The ground-state spin of Mn₁₀ as a ring of 10 with second-neighbour bonds

All 10 sites are Mn²⁺ (s = 5/2). H = Σ J Sᵢ·Sⱼ over 20 bonds (model values, cm⁻¹):
J = 4 on 1–2, 1–10, 2–3, 3–4, 4–5, 5–6, 6–7, 7–8, 8–9, 9–10
J = 1 on 1–3, 1–9, 2–4, 2–10, 3–5, 4–6, 5–7, 6–8, 7–9, 8–10
Without diagonalizing, which total spin from 0 to 25 has the least energy E(S)? M is the total Sᶻ.

Bounds are rounded outwards (lower ones down, upper ones up). Differences and the percentage come from the printed bounds.

Lieb–Mattis fails on the loop 1–2–3–1, with its 3 antiferromagnetic bonds. A best collinear state turns 2, 4, 6, 8, 10 down and frustrates 10 bonds, for an energy −312.5 + 2×62.5 = −187.5 and |M| = 0.

S(A) sums the spins on the sites A, and a ⊗ b → c gives the sizes of two spins and of their sum. In a coupled state Sᵢ acts as gᵢS(A) (projection theorem), with g = 1 at first. Joining A to B adds the energy K times the product S(A)·S(B), where K = Σ J gᵢgⱼ over the bonds between them:
  Align S(2,10) to 5: g = 1/2, inner bonds 1×6.25 = 6.25.
  Align S(7,9) to 5: g = 1/2, inner bonds 1×6.25 = 6.25.
  S(7,9) with S₈, 5 ⊗ 5/2 → 5/2: product (8.75 − 30 − 8.75)/2 = −15, K = 2×4×(1/2) = 4, energy −60; g scales by (30 − 15)/8.75 = 12/7 and −5/7.
  S₅ with S(7,8,9), 5/2 ⊗ 5/2 → 5: product (30 − 8.75 − 8.75)/2 = 6.25, K = 1×(6/7) = 6/7, energy 75/14; g scales by 1/2 and 1/2.
  S(5,7,8,9) with S₆, 5 ⊗ 5/2 → 5/2: product (8.75 − 30 − 8.75)/2 = −15, K = 4×(1/2) + 4×(3/7) + 1×(−5/14) = 47/14, energy −705/14; g scales by (30 − 15)/8.75 = 12/7 and −5/7.
  S₃ with S(5…9), 5/2 ⊗ 5/2 → 5: product (30 − 8.75 − 8.75)/2 = 6.25, K = 1×(6/7) = 6/7, energy 75/14; g scales by 1/2 and 1/2.
  S(3,5…9) with S₄, 5 ⊗ 5/2 → 5/2: product (8.75 − 30 − 8.75)/2 = −15, K = 4×(1/2) + 4×(3/7) + 1×(−5/14) = 47/14, energy −705/14; g scales by (30 − 15)/8.75 = 12/7 and −5/7.
  S₁ with S(2,10), 5/2 ⊗ 5 → 5/2: product (8.75 − 8.75 − 30)/2 = −15, K = 2×4×(1/2) = 4, energy −60; g scales by (8.75 − 15)/8.75 = −5/7 and 12/7.
  S(1,2,10) with S(3…9), 5/2 ⊗ 5/2 → 0: product (0 − 8.75 − 8.75)/2 = −8.75, K = 2×1×(−5/7)×(6/7) + 1×(−5/7)×(216/343) + 4×(6/7)×(6/7) + 1×(−180/343)×(6/7) + 4×(216/343)×(6/7) = 1020/343, energy −1275/49.
So min E ≤ 2×6.25 − 2×60 + 2×75/14 − 2×705/14 − 1275/49 = −21905/98, with S = 0. A matrix-product state certifies E(0) ≤ −235.93. Any sector with a lower bound above that is out.

Split H − 15.5M into solvable pieces and their symmetry images, whose minima add up to a lower bound. M′ is a piece's own M:
  2 S₁·S₂ − 4M′ is least at 5/2 ⊗ 5/2 → 1: 2×(−7.75) − 4×1 = −19.5; likewise S₁·S₁₀, S₂·S₃, S₃·S₄, S₄·S₅, S₅·S₆, S₆·S₇, S₇·S₈, S₈·S₉ and S₉·S₁₀
  0.5 S(1,2,3)² − 2.5M′ is least at spin 3/2: 0.5×3.75 − 2.5×(3/2) = −1.875 [10 images]
Bonds in several pieces get their full J: 2 + 2×1 = 4 on 1–2 (and bonds equivalent by symmetry). The pieces' fields total 2×4 + 3×2.5 = 15.5 on every site. Subtract the squares' s(s+1) terms, 131.25. The sum is −10×19.5 − 10×1.875 − 131.25 = −345, so at M = S, E(S) ≥ −345 + 15.5S. That reaches −235.93 at S ≈ 7.04, and excludes S ≥ 8.

A moment bound minimizes ⟨H⟩ requiring only ⟨O†O⟩ ≥ 0 for spin polynomials O of a given degree (at degree 3, scalars and vectors on connected sites), and that S² acts as S(S+1) in the moments used. Optimality adds two facts about a sector's lowest state: ⟨[H, Sᵢ·Sⱼ×Sₖ]⟩ = 0, and ⟨[O, [H, O]]⟩ ≥ 0 for O = Σ c Sᵢ·Sⱼ. Certified bounds on E(S) (costs are for S = 0), with a dash where one wasn't run:
S | multiplets | degree 1 (5 moments, <0.1 s) ≥ | degree 2 (76, <0.1 s) ≥ | + optimality (76, <0.1 s) ≥ | + degree 3 (517, 0.6 s) ≥ | trial ≤
0 | 70,146 | −262.51 | −237.08 | −236.93 | −236.18 | −235.93
1 | 204,050 | −260.91 | −235.45 | −235.26 | −234.39 | −234.05
2 | 319,725 | −257.71 | −232.13 | – | – | –
3 | 407,925 | −252.91 | −227.07 | – | – | –
4 | 463,155 | −246.51 | −220.21 | – | – | –
5 | 484,155 | −238.51 | −211.52 | – | – | –
6 | 473,670 | −228.91 | – | – | – | –
7 | 437,590 | −217.71 | – | – | – | –
The spins not listed are already excluded.

Degree 1 removes S = 6 and 7; degree 2 removes S = 1 to 5. E(0) is enclosed to 0.25 cm⁻¹ (0.11% of 235.93). So the ground state has S = 0, as the collinear state suggests. The lowest level of another spin lies between −234.39 + 235.93 = 1.54 and −234.05 + 236.18 = 2.13 cm⁻¹ higher.

Uncertified, symmetrized ⟨Sᵢ·Sⱼ⟩ at S = 0 in the last relaxation (trial state in brackets), for one bond of each symmetry class: −7.08 (−7.09) on 1–2, 4.72 (4.76) on 1–3.